Which operators carry a lower bound: one C–N π bond and one N–H σ bond of protonated hydrogen cyanide with its N–H4 bond stretched to 1.50 Å

Protonated hydrogen cyanide (CH₂N⁺, SMILES C#[NH+]), with its N–H4 bond stretched from 1.02 to 1.50 Å. Bond lengths in Å: C–N 1.13. We keep 4 electrons in 4 localized RHF/def2-SVP orbitals, and freeze the other 10. Filled in the mean field: 1 = σ(N–H4), 2 = π(C–N). Empty: 3 = π*(C–N), 4 = σ*(N–H4).

Let a_p and b_p remove an up and a down electron from orbital p, and E_pq = a_p†a_q + b_p†b_q. Then H = Σ h_pq E_pq + ½ Σ (pq|rs) (E_pq E_rs − δ_qr E_ps) is defined by these rounded integrals, with h_pq = h_qp and (pq|rs) = (qp|rs) = (rs|pq). Any others are set to zero. That can drop small repulsion integrals. With that and the rounding, this H is only a model of the active space. Energies are in millihartree.
h11 = −2602, h22 = −2263, h33 = −1744, h44 = −1741, h14 = −320, h23 = 326
(11|11) = 689, (11|22) = 464, (11|33) = 428, (11|44) = 542, (22|22) = 560, (22|33) = 530, (22|44) = 334, (33|33) = 554, (33|44) = 308, (44|44) = 632
(12|12) = 34, (13|13) = 37, (14|14) = 139, (23|23) = 151, (24|24) = 10, (34|34) = 11
(11|14) = 109, (11|23) = −150, (22|14) = 114, (22|23) = −58, (33|14) = 105, (33|23) = 2, (44|14) = −52, (44|23) = −95
(12|13) = −33, (12|24) = 17, (12|34) = −18, (13|24) = −16, (13|34) = 19, (14|23) = −52, (24|34) = −10

E₀ is the lowest energy of this finite-basis H for 4 electrons with total spin 0. ⟨H⟩ is linear in the moments γ_pq = ⟨E_pq⟩ and Γ(pq|rs) = ⟨E_pq E_rs⟩ − δ_qr γ_ps, the spin-free one- and two-electron reduced density matrices (RDMs). As H is real, we can take the state to be real, with γ_pq = γ_qp and Γ(pq|rs) = Γ(rs|pq) = Γ(qp|sr). Minimizing ⟨H⟩ over all values of the moments that meet a chosen set of necessary conditions is a semidefinite program, and gives a lower bound (the variational 2-RDM method, or bootstrap).

Our operators are the excitations E_pq, the triplet excitations M_pq = √6 b_p†a_q, the singlet pairs S_pq = b_q a_p + b_p a_q, the triplet pairs T_pq = √6 a_q a_p, the hole pairs S† and T†, and c_p = √2 a_p and c†. The square roots only clear fractions. Averaging a state over all directions of its spin leaves γ and Γ unchanged, so we always do so, for trial states too. Then γ and Γ determine the averages of our operators' products, through ⟨a_p†a_q⟩ = γ_pq/2, ⟨a_p†b_r†b_s a_q⟩ = [2Γ(pq|rs) + Γ(ps|rq)]/6 and ⟨a_p†a_r†a_s a_q⟩ = [Γ(pq|rs) − Γ(ps|rq)]/6, and the same with a and b exchanged.

The N-representability conditions that we impose are:
- Sum rules, two for the number of electrons and one for the total spin: Σ γ_pp = 4, Σ_r Γ(pq|rr) = 3γ_pq and Σ_r Γ(pr|rq) = 0.
- The square O†O has ⟨O†O⟩ ≥ 0 for every real combination O of the operators in a chosen basis, so that their moment matrix ⟨A†B⟩ is positive semidefinite. It has a block for each type of operator, and the constant 1 counts as type E. Complete blocks give the P (S, T), Q (S†, T†) and G (E, M) conditions.

For a cubic operator O, the three-body terms cancel in the anticommutator {O†, O} = O†O + OO†, which we take as its square. So ⟨{O†, O}⟩ ≥ 0 is one more condition on the same moments (Erdahl). Cubic operators in the basis get blocks of their own, with entries ⟨{A†, B}⟩. The blocks Ec and Ma hold the products E_pq c_r (spin 1/2) and M_pq a_r (spin 3/2), and if complete they give the T2 condition. Sc and Ta hold S_pq c_r (spin 1/2) and T_pq a_r (spin 3/2), and give T1. Not all are independent, as S_pq c_r + S_qr c_p + S_rp c_q = 0.

This H is small enough to diagonalize, so we do that first. To make a trial state, we take the main kets of the exact lowest state, and optimize and round their amplitudes. This trial state, which we don't normalize, gives an upper bound. In its kets, pq creates the singlet pair a_p†b_q† + a_q†b_p†, and pp creates a_p†b_p†.
ψ = 500|11 22⟩ − 81|11 33⟩ − 60|22 44⟩ − 16|14 22⟩ − 15|12 34⟩ − 10|22 33⟩ + 10|33 44⟩ + 7|14 23⟩ + 5|11 23⟩ + 4|23 44⟩
Its energy is U ≈ −6741.525, and its correlation energy, counted from its first ket, is 49. The orbitals hold 1.96, 1.94, 0.06 and 0.04 electrons. By the gap we mean U minus the lower bound, and by a gain or loss a rise or fall of the lower bound. We also use E₀ to judge our progress and decide when to stop.

With every linear and quadratic operator in the basis the gap is 2.551, and we keep those throughout. We start with all 116 cubic operators as well. The bound is then −6741.625, and the gap is 0.100. The question is which of our operators the bound needs, if we let the gap grow to a limit of about 1.6. Choices are made before rounding, and ties or very near ties are broken arbitrarily. Gains, losses and computed bounds follow from the rounded gaps, so a very small gain or loss shows as zero. Moments, matrix entries, weights and other diagnostics are each rounded from unrounded values, so they can disagree in the last digits, or show as zero when small. Numbers are computed in floating point unless they are called proved. Proved bounds are rounded outwards, and the windows between them come from the printed numbers, as do percentages. By the minimizer we mean the optimal moments, taken near their analytic centre if they aren't unique.

block | operators | gap without it | gap with no other cubic block
Ec | 64 | 0.316 | 0.102
Ma | 24 | 0.100 | 0.316
Sc | 24 | 0.100 | 0.316
Ta | 4 | 0.100 | 2.551

To make the search smaller, we first try removing each whole block, largest first, and do so unless the total loss would be too great. That removes blocks Ec, Sc and Ta, which leaves a gap of 0.316. We then try removing each operator in turn, and drop M11a2, M21a2, M32a4, M33a4 and M43a4, which add little. That leaves a gap of 0.317. From here we remove one operator at a time. Removing an operator is like adding an infinite ε to its diagonal entry in the moment matrix. As ε grows, the bound falls at the rate Z, the operator's diagonal entry in the certificate's Gram matrix. But Z shrinks as other operators take over, at first over the range r = −Z/(dZ/dε). So Zr is a rough guide to the loss. It is usually too low, and far too low if the others can't take over fully. One extra solve gives Z and r for every operator, from the interior-point solver's Hessian on the central path at a barrier weight of gap/200. The first time, we try every removal by solving again. After that we try the four with the least Zr, five at random, and those that lost least when last tried. We take the one that loses least, and the tables show it with a random sample of the others that we tried.

Next we remove M21a4, which leaves a gap of 0.320.

With 18 operators left, the gap is 0.320. We try 10 removals, and show 7.
operator | Z | r | Zr | loss
M11a4 | 75 | 0.00018 | 0.014 | 0.014
M12a3 | 20 | 0.00022 | 0.004 | 0.004
M22a3 | 30 | 0.00022 | 0.007 | 0.039
M41a2 | 0.059 | 0.11 | 0.006 | 0.005
M41a3 | 4.2 | 0.0031 | 0.013 | 0.015
M41a4 | 46 | 0.00028 | 0.013 | 0.015
M42a4 | 73 | 0.00014 | 0.010 | 0.006
We remove M12a3, which takes two electrons from π(C–N) and π*(C–N) and puts one into σ(N–H4). That makes M11a3 matter more: its loss rises from 0.030 to 0.043.
The new minimizer has Γ(11|33) = 0.1080 (0.1061 in ψ) and Γ(44|44) = 0.0294 (0.0284 in ψ). For A = M12a3, B = M41a4, C = M31a3 and D = M31a2,
⟨{A†, A}⟩ = 3γ11 − 2Γ(11|22) − 2Γ(11|33) − Γ(12|21) − Γ(13|31) + Γ(22|33) − Γ(23|32) = 0.00254
⟨{A†, B}⟩ = 0, ⟨{B†, B}⟩ = 3γ44 − Γ(11|44) − 2Γ(14|41) − 3Γ(44|44) = 0.01001
⟨{A†, C}⟩ = −3Γ(12|13) = −0.00056, ⟨{B†, C}⟩ = −Γ(33|44) − 2Γ(34|43) = −0.01498, ⟨{C†, C}⟩ = 3γ33 − Γ(11|33) − 2Γ(13|31) − 3Γ(33|33) = 0.02387
⟨{A†, D}⟩ = 3Γ(13|13) = −0.1129, ⟨{B†, D}⟩ = −Γ(23|44) − 2Γ(24|43) = 0.0055, ⟨{C†, D}⟩ = Γ(11|23) − Γ(12|31) − 3Γ(23|33) = 0.0531, ⟨{D†, D}⟩ = 3γ33 + Γ(11|22) − 2Γ(11|33) − Γ(12|21) − Γ(13|31) − 2Γ(22|33) − Γ(23|32) = 5.72
So O = A − 0.9B − 0.6C + 0.026D has ⟨{O†, O}⟩ = −0.00018, against 0.00016 in ψ.

With 17 operators left, the gap is 0.324. We try 13 removals, and show 8.
operator | Z | r | Zr | loss
M11a3 | 45 | 0.00014 | 0.006 | 0.043
M11a4 | 80 | 0.00043 | 0.034 | 0.080
M13a4 | 0.091 | 0.29 | 0.026 | 0.107
M22a3 | 25 | 0.00029 | 0.007 | 0.040
M22a4 | 56 | 0.00057 | 0.032 | 0.014
M41a2 | 0.058 | 0.20 | 0.012 | 0.012
M41a4 | 59 | 0.00042 | 0.025 | 0.048
M42a3 | 85 | 0.0017 | 0.14 | 0.062
We remove M41a2, which takes two electrons from σ(N–H4) and π(C–N) and puts one into σ*(N–H4). That makes M11a3 matter more: its loss rises from 0.043 to 0.112.

With 16 operators left, the gap is 0.336. We try 13 removals, and show 7.
operator | Z | r | Zr | loss
M21a3 | 4.7 | 0.0073 | 0.034 | 0.056
M22a4 | 83 | 0.0015 | 0.12 | 0.052
M23a4 | 0.040 | 2.1 | 0.084 | 0.137
M31a2 | 0.033 | 1.0 | 0.033 | 0.043
M31a3 | 25 | 0.0010 | 0.025 | 0.048
M32a3 | 57 | 0.00061 | 0.035 | 0.152
M42a4 | 15 | 0.0016 | 0.024 | 0.033
We remove M42a4, which takes two electrons from π(C–N) and σ*(N–H4) and puts one into σ*(N–H4). That makes M21a3 matter more: its loss rises from 0.056 to 0.090.

With 15 operators left, the gap is 0.369. We try 11 removals, and show 6.
operator | Z | r | Zr | loss
M11a4 | 57 | 0.00067 | 0.038 | 0.146
M21a3 | 7.5 | 0.012 | 0.090 | 0.090
M22a4 | 106 | 0.0031 | 0.33 | 0.082
M31a2 | 0.033 | 1.2 | 0.040 | 0.056
M41a4 | 27 | 0.00090 | 0.024 | 0.046
M42a3 | 75 | 0.0022 | 0.17 | 0.128
We remove M41a4, which takes two electrons from σ(N–H4) and σ*(N–H4) and puts one into σ*(N–H4).
The new minimizer has Γ(22|44) = 0.0670 (0.0648 in ψ). For A = M42a3, B = M22a4, C = M41a4 and D = M21a3,
⟨{A†, A}⟩ = 3γ44 + Γ(22|33) − 2Γ(22|44) − Γ(23|32) − Γ(24|42) − 2Γ(33|44) − Γ(34|43) = 0.00226
⟨{A†, B}⟩ = −3Γ(24|34) = −0.00054, ⟨{B†, B}⟩ = 3γ22 − 3Γ(22|22) − Γ(22|44) − 2Γ(24|42) = 0.02423
⟨{A†, C}⟩ = Γ(12|43) − Γ(13|42) = 0.00449, ⟨{B†, C}⟩ = −2Γ(12|24) − Γ(14|22) = 0.00141, ⟨{C†, C}⟩ = 3γ44 − Γ(11|44) − 2Γ(14|41) − 3Γ(44|44) = 0.0104
⟨{A†, D}⟩ = −3Γ(12|42) = 0.0023, ⟨{B†, D}⟩ = Γ(12|34) − Γ(14|32) = 0.0749, ⟨{C†, D}⟩ = −Γ(23|44) − 2Γ(24|43) = 0.0056, ⟨{D†, D}⟩ = 3γ22 − 2Γ(11|22) + Γ(11|33) − Γ(12|21) − Γ(13|31) − 2Γ(22|33) − Γ(23|32) = 0.244
So O = A + 0.7B − 0.4C − 0.2D has ⟨{O†, O}⟩ = −0.00058, against 0.0011 in ψ.

With 14 operators left, the gap is 0.415. We try 10 removals, and show 6.
operator | Z | r | Zr | loss
M11a3 | 72 | 0.00081 | 0.058 | 0.061
M11a4 | 35 | 0.0010 | 0.035 | 0.145
M12a4 | 3.2 | 0.011 | 0.035 | 0.113
M21a3 | 8.8 | 0.018 | 0.16 | 0.094
M31a3 | 15 | 0.011 | 0.17 | 0.177
M32a3 | 118 | 0.0039 | 0.46 | 0.438
We remove M11a3, which takes two electrons from σ(N–H4) and π*(C–N) and puts one into σ(N–H4). That makes M22a4 matter more: its loss rises from 0.108 to 0.189.
The new minimizer has Γ(11|33) = 0.1085 (0.1061 in ψ) and Γ(13|43) = 0.0008 (0.0012 in ψ; coefficient 38 in ⟨H⟩, counting every term with this moment). For A = M11a3, B = M31a4, C = M12a4 and D = M13a4,
⟨{A†, A}⟩ = 3γ11 − 3Γ(11|11) − Γ(11|33) − 2Γ(13|31) = 0.0285
⟨{A†, B}⟩ = −3Γ(13|43) = −0.0023, ⟨{B†, B}⟩ = 3γ33 − 2Γ(11|33) + Γ(11|44) − Γ(13|31) − Γ(14|41) − 2Γ(33|44) − Γ(34|43) = 0.0026
⟨{A†, C}⟩ = Γ(12|34) − Γ(14|32) = 0.0758, ⟨{B†, C}⟩ = −3Γ(12|13) = −0.0014, ⟨{C†, C}⟩ = 3γ11 − 2Γ(11|22) − 2Γ(11|44) − Γ(12|21) − Γ(14|41) + Γ(22|44) − Γ(24|42) = 0.241
⟨{A†, D}⟩ = 3Γ(11|14) + Γ(13|34) − Γ(14|33) = −0.185, ⟨{B†, D}⟩ = −3Γ(13|13) = 0.118, ⟨{C†, D}⟩ = −2Γ(11|23) − Γ(12|31) + Γ(23|44) − Γ(24|43) = −0.061, ⟨{D†, D}⟩ = 3γ11 − 2Γ(11|33) − 2Γ(11|44) − Γ(13|31) − Γ(14|41) + Γ(33|44) − Γ(34|43) = 5.71
So O = A − 0.9B − 0.3C + 0.05D has ⟨{O†, O}⟩ = −0.0028, against 0.00049 in ψ.

With 13 operators left, the gap is 0.476. We try 9 removals, and show 6.
operator | Z | r | Zr | loss
M12a4 | 0.91 | 0.060 | 0.055 | 0.126
M22a3 | 22 | 0.0043 | 0.095 | 0.246
M22a4 | 136 | 0.028 | 3.8 | 0.189
M23a4 | 0.030 | 3.3 | 0.10 | 0.166
M31a2 | 0.043 | 1.4 | 0.060 | 0.109
M32a3 | 111 | 0.0054 | 0.60 | 0.448
We remove M31a2, which takes two electrons from σ(N–H4) and π(C–N) and puts one into π*(C–N).
The new minimizer has Γ(11|23) = 0.037 (0.028 in ψ; coefficient −300 in ⟨H⟩). For A = M22a4, B = M21a3, C = M31a3 and D = M31a2,
⟨{A†, A}⟩ = 3γ22 − 3Γ(22|22) − Γ(22|44) − 2Γ(24|42) = 0.02479
⟨{A†, B}⟩ = Γ(12|34) − Γ(14|32) = 0.07633, ⟨{B†, B}⟩ = 3γ22 − 2Γ(11|22) + Γ(11|33) − Γ(12|21) − Γ(13|31) − 2Γ(22|33) − Γ(23|32) = 0.2445
⟨{A†, C}⟩ = 0, ⟨{B†, C}⟩ = 3γ23 − 2Γ(11|23) − Γ(12|31) − 3Γ(23|33) = −0.0083, ⟨{C†, C}⟩ = 3γ33 − Γ(11|33) − 2Γ(13|31) − 3Γ(33|33) = 0.0247
⟨{A†, D}⟩ = Γ(13|24) + 2Γ(14|23) = 0.2624, ⟨{B†, D}⟩ = −3Γ(23|23) = 0.953, ⟨{C†, D}⟩ = Γ(11|23) − Γ(12|31) − 3Γ(23|33) = 0.064, ⟨{D†, D}⟩ = 3γ33 + Γ(11|22) − 2Γ(11|33) − Γ(12|21) − Γ(13|31) − 2Γ(22|33) − Γ(23|32) = 5.71
So O = A − 0.42B − 0.2C + 0.03D has ⟨{O†, O}⟩ = −0.00050, against 0.00037 in ψ.

With 12 operators left, the gap is 0.585. We try 10 removals, and show 8.
operator | Z | r | Zr | loss
M11a4 | 37 | 0.0023 | 0.085 | 0.137
M12a4 | 0.79 | 0.062 | 0.049 | 0.088
M22a3 | 19 | 0.0043 | 0.082 | 0.156
M22a4 | 122 | 0.0025 | 0.31 | 0.093
M23a4 | 0.039 | 1.9 | 0.074 | 0.097
M31a3 | 12 | 0.0082 | 0.10 | 0.161
M32a3 | 119 | 0.0060 | 0.71 | 0.392
M42a3 | 37 | 0.0048 | 0.18 | 0.113
We remove M12a4, which takes two electrons from π(C–N) and σ*(N–H4) and puts one into σ(N–H4).
The new minimizer has γ23 = 0.0121 (0.0109 in ψ; coefficient 652 in ⟨H⟩) and Γ(33|33) = 0.0527 (0.0515 in ψ). For A = M32a3, B = M22a3, C = M12a4 and D = M41a3,
⟨{A†, A}⟩ = 3γ33 − Γ(22|33) − 2Γ(23|32) − 3Γ(33|33) = 0.01071
⟨{A†, B}⟩ = 3γ23 − 3Γ(22|23) − 3Γ(23|33) = 0.00163, ⟨{B†, B}⟩ = 3γ22 − 3Γ(22|22) − Γ(22|33) − 2Γ(23|32) = 0.0116
⟨{A†, C}⟩ = −2Γ(13|34) − Γ(14|33) = 0.0002, ⟨{B†, C}⟩ = −2Γ(12|34) − Γ(14|32) = −0.0494, ⟨{C†, C}⟩ = 3γ11 − 2Γ(11|22) − 2Γ(11|44) − Γ(12|21) − Γ(14|41) + Γ(22|44) − Γ(24|42) = 0.240
⟨{A†, D}⟩ = −2Γ(12|34) − Γ(14|32) = −0.0494, ⟨{B†, D}⟩ = −2Γ(12|24) − Γ(14|22) = 0.0010, ⟨{C†, D}⟩ = 0, ⟨{D†, D}⟩ = 3γ44 + Γ(11|33) − 2Γ(11|44) − Γ(13|31) − Γ(14|41) − 2Γ(33|44) − Γ(34|43) = 0.241
So O = A − 0.8B − 0.2C + 0.2D has ⟨{O†, O}⟩ = −0.0012, against 0.00074 in ψ.

With 11 operators left, the gap is 0.673. We try 8 removals, and show 6.
operator | Z | r | Zr | loss
M22a3 | 4.4 | 0.011 | 0.048 | 0.070
M23a4 | 0.032 | 2.0 | 0.064 | 0.100
M31a3 | 10 | 0.0086 | 0.086 | 0.169
M32a3 | 136 | 0.016 | 2.2 | 0.308
M41a3 | 4.7 | 0.11 | 0.52 | 0.330
M42a3 | 25 | 0.0052 | 0.13 | 0.067
We remove M42a3, which takes two electrons from π(C–N) and π*(C–N) and puts one into σ*(N–H4). That makes M22a4 matter more: its loss rises from 0.073 to 0.259.
The new minimizer has Γ(22|44) = 0.0676 (0.0648 in ψ) and Γ(33|44) = 0.0094 (0.0075 in ψ). For A = M42a3 and B = M31a3,
⟨{A†, A}⟩ = 3γ44 + Γ(22|33) − 2Γ(22|44) − Γ(23|32) − Γ(24|42) − 2Γ(33|44) − Γ(34|43) = −0.0005
⟨{A†, B}⟩ = −2Γ(12|43) − Γ(13|42) = −0.0088, ⟨{B†, B}⟩ = 3γ33 − Γ(11|33) − 2Γ(13|31) − 3Γ(33|33) = 0.025
So O = A + 0.3B has ⟨{O†, O}⟩ = −0.0035, against 0.0013 in ψ.

With 10 operators left, the gap is 0.740. We try 9 removals, and show 7.
operator | Z | r | Zr | loss
M13a4 | 0.051 | 2.8 | 0.14 | 0.279
M21a3 | 5.3 | 0.069 | 0.37 | 0.297
M22a3 | 3.8 | 0.015 | 0.057 | 0.099
M22a4 | 114 | 0.0062 | 0.71 | 0.259
M23a4 | 0.031 | 3.1 | 0.10 | 0.158
M31a4 | 92 | 0.031 | 2.9 | 0.398
M32a3 | 141 | 0.018 | 2.5 | 0.394
We remove M22a3, which takes two electrons from π(C–N) and π*(C–N) and puts one into π(C–N).
The new minimizer has γ23 = 0.0141 (0.0109 in ψ; coefficient 652 in ⟨H⟩) and Γ(33|33) = 0.0530 (0.0515 in ψ). For A = M32a3, B = M22a3 and C = M41a3,
⟨{A†, A}⟩ = 3γ33 − Γ(22|33) − 2Γ(23|32) − 3Γ(33|33) = 0.0101
⟨{A†, B}⟩ = 3γ23 − 3Γ(22|23) − 3Γ(23|33) = 0.0041, ⟨{B†, B}⟩ = 3γ22 − 3Γ(22|22) − Γ(22|33) − 2Γ(23|32) = 0.012
⟨{A†, C}⟩ = −2Γ(12|34) − Γ(14|32) = −0.0480, ⟨{B†, C}⟩ = −2Γ(12|24) − Γ(14|22) = 0.003, ⟨{C†, C}⟩ = 3γ44 + Γ(11|33) − 2Γ(11|44) − Γ(13|31) − Γ(14|41) − 2Γ(33|44) − Γ(34|43) = 0.236
So O = A − 0.3B + 0.2C has ⟨{O†, O}⟩ = −0.0014, against 0.0012 in ψ.

With 9 operators left, the gap is 0.839. We try 8 removals, and show 7.
operator | Z | r | Zr | loss
M11a4 | 33 | 0.0027 | 0.089 | 0.165
M21a3 | 3.5 | 0.050 | 0.18 | 0.198
M22a4 | 63 | 0.0059 | 0.37 | 0.160
M23a4 | 0.023 | 2.3 | 0.053 | 0.094
M31a3 | 4.3 | 0.011 | 0.047 | 0.114
M31a4 | 82 | 0.024 | 2.0 | 0.358
M32a3 | 133 | 0.010 | 1.3 | 0.295
We remove M23a4, which takes two electrons from π*(C–N) and σ*(N–H4) and puts one into π(C–N).
The new minimizer has this moment matrix. For A = M11a4, B = M22a4, C = M31a3 and D = M23a4,
⟨{A†, A}⟩ = 3γ11 − 3Γ(11|11) − Γ(11|44) − 2Γ(14|41) = 0.0101
⟨{A†, B}⟩ = −Γ(11|22) − 2Γ(12|21) = −0.0158, ⟨{B†, B}⟩ = 3γ22 − 3Γ(22|22) − Γ(22|44) − 2Γ(24|42) = 0.0255
⟨{A†, C}⟩ = −2Γ(13|34) − Γ(14|33) = 0.0031, ⟨{B†, C}⟩ = 0, ⟨{C†, C}⟩ = 3γ33 − Γ(11|33) − 2Γ(13|31) − 3Γ(33|33) = 0.026
⟨{A†, D}⟩ = −Γ(11|23) − 2Γ(12|31) = −0.010, ⟨{B†, D}⟩ = −3Γ(22|23) + Γ(23|44) − Γ(24|43) = −0.082, ⟨{C†, D}⟩ = Γ(13|24) + 2Γ(14|23) = 0.27, ⟨{D†, D}⟩ = 3γ22 − 2Γ(22|33) − 2Γ(22|44) − Γ(23|32) − Γ(24|42) + Γ(33|44) − Γ(34|43) = 5.71
So O = A + 0.7B − 0.4C + 0.03D has ⟨{O†, O}⟩ = −0.0032, against 0.0011 in ψ.

With 8 operators left, the gap is 0.933. We try 7 removals, and show 5.
operator | Z | r | Zr | loss
M13a4 | 0.059 | 3.2 | 0.19 | 0.378
M21a3 | 3.4 | 0.050 | 0.17 | 0.152
M31a3 | 0.79 | 0.027 | 0.021 | 0.036
M32a3 | 129 | 0.0090 | 1.2 | 0.316
M41a3 | 4.3 | 0.10 | 0.43 | 0.340
We remove M31a3, which takes two electrons from σ(N–H4) and π*(C–N) and puts one into π*(C–N).
The new minimizer has this moment matrix. For A = M11a4, B = M22a4 and C = M31a3,
⟨{A†, A}⟩ = 3γ11 − 3Γ(11|11) − Γ(11|44) − 2Γ(14|41) = 0.0097
⟨{A†, B}⟩ = −Γ(11|22) − 2Γ(12|21) = −0.0157, ⟨{B†, B}⟩ = 3γ22 − 3Γ(22|22) − Γ(22|44) − 2Γ(24|42) = 0.0253
⟨{A†, C}⟩ = −2Γ(13|34) − Γ(14|33) = 0.0058, ⟨{B†, C}⟩ = 0, ⟨{C†, C}⟩ = 3γ33 − Γ(11|33) − 2Γ(13|31) − 3Γ(33|33) = 0.026
So O = A + 0.6B − 0.2C has ⟨{O†, O}⟩ = −0.0013, against 0.0015 in ψ.

With 7 operators left, the gap is 0.969. We try 7 removals.
operator | Z | r | Zr | loss
M11a4 | 31 | 0.0025 | 0.078 | 0.057
M13a4 | 0.058 | 3.1 | 0.18 | 0.368
M21a3 | 3.1 | 0.048 | 0.15 | 0.133
M22a4 | 54 | 0.0056 | 0.30 | 0.129
M31a4 | 84 | 0.030 | 2.5 | 0.473
M32a3 | 131 | 0.011 | 1.4 | 0.381
M41a3 | 4.4 | 0.094 | 0.41 | 0.417
We remove M11a4, which takes two electrons from σ(N–H4) and σ*(N–H4) and puts one into σ(N–H4).

With 6 operators left, the gap is 1.026. We try 6 removals.
operator | Z | r | Zr | loss
M13a4 | 0.059 | 2.9 | 0.17 | 0.347
M21a3 | 3.7 | 0.051 | 0.19 | 0.131
M22a4 | 33 | 0.0089 | 0.29 | 0.131
M31a4 | 81 | 0.023 | 1.9 | 0.457
M32a3 | 124 | 0.033 | 4.1 | 0.825
M41a3 | 3.8 | 0.12 | 0.46 | 0.732
We remove M21a3, which takes two electrons from σ(N–H4) and π*(C–N) and puts one into π(C–N).

Next we remove M22a4, which leaves a gap of 1.157.

We stop at four operators, the fewest that we set out to keep. The cheapest further removal, of M13a4, would leave a gap of 1.676. We end with these 4 cubic operators, for which the bound is −6742.682 and the gap is 1.157:
Block Ma: M13a4, M31a4, M32a3, M41a3

Losses don't add. Two operators that can stand in for each other lose more together than the sum, and two that need each other lose less. We try all 6 pairs that share an orbital or a block:
A | B | without A | without B | without both
M13a4 | M31a4 | 0.519 | 0.863 | 0.875
M13a4 | M32a3 | 0.519 | 1.120 | 1.394
M13a4 | M41a3 | 0.519 | 0.873 | 1.389
M31a4 | M32a3 | 0.863 | 1.120 | 1.394
M31a4 | M41a3 | 0.863 | 0.873 | 1.188
M32a3 | M41a3 | 1.120 | 0.873 | 1.178

For comparison, a greedy search upwards from no cubic operators picks these, with the gap after each: S12c3 and S22c4 → 1.671; E13c2 and E31c2 → 1.311.

The dual solution is a certificate: it writes ⟨H⟩ as the bound plus nonnegative terms, such as weighted squares. A term's slack is its value in ψ, so the slacks add up to the gap and show where the bound, or ψ, falls short. In a tight certificate, an operator's square can therefore have a large weight only if the operator nearly annihilates ψ. A certificate's split into squares isn't unique, so squares that we quote in different places can come from different splits.

The sum-of-squares certificate for the conditions that we chose, rounded to rational numbers and verified in exact arithmetic, proves E₀ ≥ −6742.683. These are some of its main squares:
weight | operator | slack
264 | E14 + 0.5 E22 + 0.47 E33 − 1.13 + … | 0.33
253 | E23 + 0.31 E33 + 0.28 E22 − 0.33 + … | 0.31
81 | S44 − 0.24 S14 + 0.12 S11 + 0.09 S33 + … | 0.02
72 | S33 + 0.35 S23 + 0.16 S22 + 0.13 S14 + … | 0.08
22 | M14 − 0.72 M23 − 0.31 M11 + 0.18 M44 + … | 0.04
136 | M32a3 + 0.18 M41a3 + 0.05 M31a4 + … | 0.01
To see why S33 and S22 go together, note that S33|11 33⟩ = S22|11 22⟩. These kets have amplitudes −81 and 500 in ψ, so they cancel in S33 + 0.16 S22. Its square averages to 0.0018 in ψ, against 0.10 for S33 alone.
Since M14 takes an electron from the nearly empty σ*(N–H4), it nearly annihilates ψ, and its square averages to only 0.090 there.
Since M31a4 takes an electron from the nearly empty σ*(N–H4), and its adjoint puts an electron into the nearly full σ(N–H4), both nearly annihilate ψ, and its square averages to only 0.0023 there.

With the trial state, we have proved −6742.683 ≤ E₀ ≤ −6741.524, a window of 1.159, or 2.4% of ψ's correlation energy. Our earlier diagonalization gave E₀ ≈ −6741.577, so the lower bound is off by 1.106 and the upper by 0.053.